Sharing out the kinetic energy in H₉⁸⁺ as a capped square prism

Nuclei 1–4 (charge 1) are at height z = 0.48, 0.56 from the z axis, at azimuths 0°, 90°, 180° and 270°; nuclei 5–8 (charge 1) are at height z = −0.48, 0.56 from the z axis, at azimuths 0°, 90°, 180° and 270°; nucleus 9 (charge 1) is at (0,0,1.44). They are held fixed. An electron in ℝ³, at distances r₁, …, r₉ from them, has H = −½Δ − 1/r₁ − … − 1/r₉ in atomic units. How well do fragments of fewer than 9 nuclei bound its ground energy E from below?

Bounds are rounded outwards (lower ones down, upper ones up). Gaps, and the percentages of them closed, come from the printed bounds.

The point group C₄v makes the sites within {1–4} and {5–8} equivalent. The distances are
site | to 1–4 | to 5–8 | to 9
1 | 0.792 (×2), 1.12 | 0.96, 1.24 (×2), 1.48 | 1.11
5 | 0.96, 1.24 (×2), 1.48 | 0.792 (×2), 1.12 | 2
9 | 1.11 (×4) | 2 (×4) | –

If H is an average of Hamiltonians with charges on fewer sites, E is at least the average of their ground energies, since H's ground state is a trial state for each of these fragments. If each fragment's weight is shared among its images under C₄v, it's enough to match the total charges 4 on {1–4}, 4 on {5–8} and 1 on {9}. Single atoms do best with charge 9 each and the weights 4/9, 4/9 and 1/9, which gives E ≥ −40.5. For more sites, a search with linear programs picks weights, and charges in steps of 0.5. Beyond pairs it skips some sets of sites, favouring the most spread out. Pairs are certified in spheroidal coordinates, larger fragments by Birman–Schwinger.

With nearest-neighbour pairs:
−½Δ − 4.5/r₁ − 4.5/r₂ (sites 0.792 apart) ≥ −17.00, weight 1/3
−½Δ − 4.5/r₁ − 4.5/r₉ (sites 1.11 apart) ≥ −14.67, weight 2/9
−½Δ − 4.5/r₅ − 4.5/r₆ (sites 0.792 apart) ≥ −17.00, weight 4/9
The charges add up: (1/3)(9) + (2/9)(4.5) = 4 on {1–4}; (4/9)(9) = 4 on {5–8}; (2/9)(4.5) = 1 on {9}. So E ≥ −(1/3)(17.00) − (2/9)(14.67) − (4/9)(17.00) ≥ −16.49.

With all pairs:
−½Δ − 4.5/r₁ − 4.5/r₃ (sites 1.12 apart) ≥ −14.63, weight 1/9
−½Δ − 4.5/r₁ − 4.5/r₇ (sites 1.48 apart) ≥ −13.33, weight 2/3
−½Δ − 4.5/r₅ − 4.5/r₉ (sites 2 apart) ≥ −12.40, weight 2/9
The charges add up: (1/9)(9) + (2/3)(4.5) = 4 on {1–4}; (2/3)(4.5) + (2/9)(4.5) = 4 on {5–8}; (2/9)(4.5) = 1 on {9}. So E ≥ −(1/9)(14.63) − (2/3)(13.33) − (2/9)(12.40) ≥ −13.27.

With triples:
−½Δ − 3/r₁ − 3/r₃ − 3/r₆ (sites 1.12, 1.24, 1.24 apart) ≥ −10.60, weight 19/30
−½Δ − 3/r₁ − 3/r₆ − 3/r₈ (sites 1.24, 1.24, 1.12 apart) ≥ −10.60, weight 1/15
−½Δ − 2.5/r₅ − 2.5/r₇ − 3/r₉ (sites 1.12, 2, 2 apart) ≥ −7.48, weight 1/10
−½Δ − 3/r₅ − 3/r₇ − 3.5/r₉ ≥ −9.60, weight 1/5
The charges add up: (19/30)(6) + (1/15)(3) = 4 on {1–4}; (19/30)(3) + (1/15)(6) + (1/10)(5) + (1/5)(6) = 4 on {5–8}; (1/10)(3) + (1/5)(3.5) = 1 on {9}. So E ≥ −(19/30)(10.60) − (1/15)(10.60) − (1/10)(7.48) − (1/5)(9.60) ≥ −10.09.

With quadruples:
−½Δ − 2.5/r₁ − 2.5/r₃ − 2/r₆ − 2/r₈ (sites 1.12, 1.24, 1.24, 1.24, 1.24, 1.12 apart) ≥ −9.64, weight 11/18
−½Δ − 2/r₁ − 2/r₃ − 2.5/r₆ − 2/r₉ (sites 1.12, 1.24, 1.11, 1.24, 1.11, 2 apart) ≥ −8.50, weight 1/9
−½Δ − 1.5/r₁ − 2/r₆ − 2/r₈ − 2.5/r₉ (sites 1.24, 1.24, 1.11, 1.12, 2, 2 apart) ≥ −7.20, weight 1/9
−½Δ − 2/r₁ − 2.5/r₆ − 2.5/r₈ − 3/r₉ ≥ −9.64, weight 1/6
The charges add up: (11/18)(5) + (1/9)(4) + (1/9)(1.5) + (1/6)(2) = 4 on {1–4}; (11/18)(4) + (1/9)(2.5) + (1/9)(4) + (1/6)(5) = 4 on {5–8}; (1/9)(2) + (1/9)(2.5) + (1/6)(3) = 1 on {9}. So E ≥ −(11/18)(9.64) − (1/9)(8.50) − (1/9)(7.20) − (1/6)(9.64) ≥ −9.25.

All 9 nuclei together, with 13 Sturmian shells each, give −8.7050 ≤ E ≤ −8.7020 in 1.3 s. Gaps are measured from −8.7020.
fragments | site sets tried | lower | gap/(−E) | previous gap closed | added time
atoms | 3 | −40.5 | 365% | – | –
nearest-neighbour pairs | 3 | −16.49 | 89% | 76% | 0.1 s
all pairs | 9 | −13.27 | 52% | 41% | 0.3 s
triples | 9 | −10.09 | 16% | 70% | 15 s
quadruples | 6 | −9.25 | 6.3% | 61% | 21 s

By weight, the chosen pairs are 1.56 apart, against 1.19 over all 36 pairs. Searching again without one pair and its equivalents takes −13.27 to −13.78 for {5,9}, −13.77 for {1,7} and −13.38 for {1,3}. The pair bound lets each fragment choose its own state, with these uncertified moments:
state | ⟨−½Δ⟩ | ⟨1/r⟩ at 1–4 | ⟨1/r⟩ at 5–8 | ⟨1/r⟩ at 9
{1,3}, charges 4.5, 4.5 | 8.95 | 2.62 | – | –
{1,7}, charges 4.5, 4.5 | 9.51 | 2.54 | 2.54 | –
{5,9}, charges 4.5, 4.5 | 9.99 | – | 2.49 | 2.49
all 9 | 1.9 | 1.30 | 1.16 | 0.771
On average they pay 9.55 of kinetic energy for 22.8 of attraction, where the real state pays 1.9 for 10.6.

The nuclei repel by at least 32.57, so the −16.49 from nearest-neighbour pairs, unlike the atoms' bound, puts this geometry above −0.5, the energy of hydrogen and 8 distant bare nuclei.